Young-diagram inequalities for the SU(5) bond-alternating chain

For each n ∈ ℤ, the sites aₙ and bₙ have five states (colours), P swaps two sites, and

H = Σₙ [2 P(aₙ, bₙ) + 3 P(bₙ, aₙ₊₁)].

Bound the ground-state energy per cell, e, in exact rationals.

Bounds and percentage ranges are rounded outwards (lower ends down, upper ends up), but values after ≈ are rounded to the nearest. The gap and percentages come from the printed bounds.

Averaged over n, let x = ⟨P(aₙ, bₙ)⟩ and y = ⟨P(bₙ, aₙ₊₁)⟩, so that e = 2x + 3y. A block here is two groups of sites, with one coupling inside each and one between them. The sum P(A) of all swaps in a group equals Σ(column − row) over the boxes of its Young diagram, which has at most five rows and is written by row lengths. The swaps across are P(A; B) = P(A ∪ B) − P(A) − P(B), and α⊗β → γ gives the diagrams of A, B and A ∪ B. A block's lowest level, averaged over its images under the lattice's symmetries, is a linear inequality on the means, and a linear program combines these.

Single bonds give x ≥ −1 and y ≥ −1, so e ≥ −2 − 3 = −5. Such blocks of three, four, five or six gain nothing in x and y alone.

Bring in the uncoupled p = ⟨P(aₙ, aₙ₊₁) + P(bₙ, bₙ₊₁)⟩/2 and q = ⟨P(bₙ, aₙ₊₂)⟩, which must cancel in the end:
- 2P(a₁, a₂; b₁) − P(a₁, a₂) is least for [11]⊗[1] → [111], at 2(−3 + 1) − (−1) = −3, tied with [2]⊗[1] → [21], so 2x + 2y − p ≥ −3.
- P(b₁, a₂, b₃, a₄; b₂, a₃) is least for [211]⊗[11] → [21111], at −9 + 2 + 1 = −6, so x + 2p + q ≥ −3.
- 2P(b₁, a₃; a₂) − P(b₁, a₃) is least for [11]⊗[1] → [111], at 2(−3 + 1) − (−1) = −3, tied with [2]⊗[1] → [21], so 2y + 2p − q ≥ −3.
Then e = (8/9)(2x + 2y − p) + (2/9)(x + 2p + q) + (7/9)y + (2/9)(2y + 2p − q) ≥ −8/3 − 2/3 − 7/9 − 2/3 = −43/9 ≈ −4.7778. An optimal point is x = −8/9, y = −1, p = −7/9, q = −5/9.

Bring in the uncoupled r = ⟨P(aₙ, aₙ₊₂) + P(bₙ, bₙ₊₂)⟩/2, which must cancel in the end:
- 3P(a₁, b₁, a₃; a₂) − P(a₁, b₁, a₃) is least for [111]⊗[1] → [1111], at 3(−6 + 3) − (−3) = −6, tied with [21]⊗[1] → [211] and [3]⊗[1] → [31], so −x + 3y + 6p − q − r ≥ −6.
- P(b₁, a₃, a₄; a₂, b₂, b₃) is least for [111]⊗[21] → [21111], at −9 + 3 − 0 = −6, tied with [21]⊗[111] → [21111], so x + 3y + 2p + q + 2r ≥ −6.
- 2P(a₁, a₃; a₂) − P(a₁, a₃) is least for [11]⊗[1] → [111], at 2(−3 + 1) − (−1) = −3, tied with [2]⊗[1] → [21], so 4p − r ≥ −3.
Then e = (2x + 2y − p) + (1/12)(−x + 3y + 6p − q − r) + (1/12)(x + 3y + 2p + q + 2r) + (1/2)y + (1/12)(4p − r) ≥ −3 − 1/2 − 1/2 − 1/2 − 1/4 = −19/4 = −4.75. An optimal point is x = −7/8, y = −1, p = −3/4, q = −5/8, r = 0.

All two-group blocks of up to six among seven consecutive sites (ordered a₁, b₁, a₂, …), with 9 unknowns, give e ≥ −299/63 ≈ −4.7460 from 7 inequalities, a separate certificate that is not printed. The uncoupled p, q and r were picked with hindsight, by trying subsets of the means in this program's certificate.

From above, take products of antisymmetrized blocks. A swap is −1 inside one, and between blocks its mean is the chance of equal colours. Periods of 1, 2, 3, 4 and 5 cells were searched.
- Single sites, repeated every cell: give colour 1 to a₁ and colour 2 to b₁. Then x = 0 and y = 0, so e ≤ 0.
- Pairs, repeated every two cells: antisymmetrize b₁a₂ in colours {1, 2} and b₂a₃ in colours {3, 4}. Then x = 0 and y = −1, so e ≤ −3.
- Up to five sites, repeated every four cells: antisymmetrize b₁a₂b₂a₃ in colours {1, 2, 3, 4} and b₃a₄b₄a₅ in colours {1, 2, 3, 5}. Then x = (2×3/16 − 2×1)/4 = −13/32 and y = −1, so e ≤ −61/16 = −3.8125.

Numerically, weighted clusters of 7 sites certify e ≥ −4.624 (0.3 s), and a matrix-product state of bond dimension 32 certifies e ≤ −4.401 (6 s). The gap between the rational bounds −299/63 (from all two-group blocks) and −61/16 is 0.934, about 17% of the best upper bound's depth below the infinite-temperature energy of 1. By the numerical bounds, the rational lower bound's own error is 13 to 37% of that gap.

The matrix-product state has x = −0.817, y = −0.922, p = −0.534, q = −0.208 and r = 0.186 (uncertified).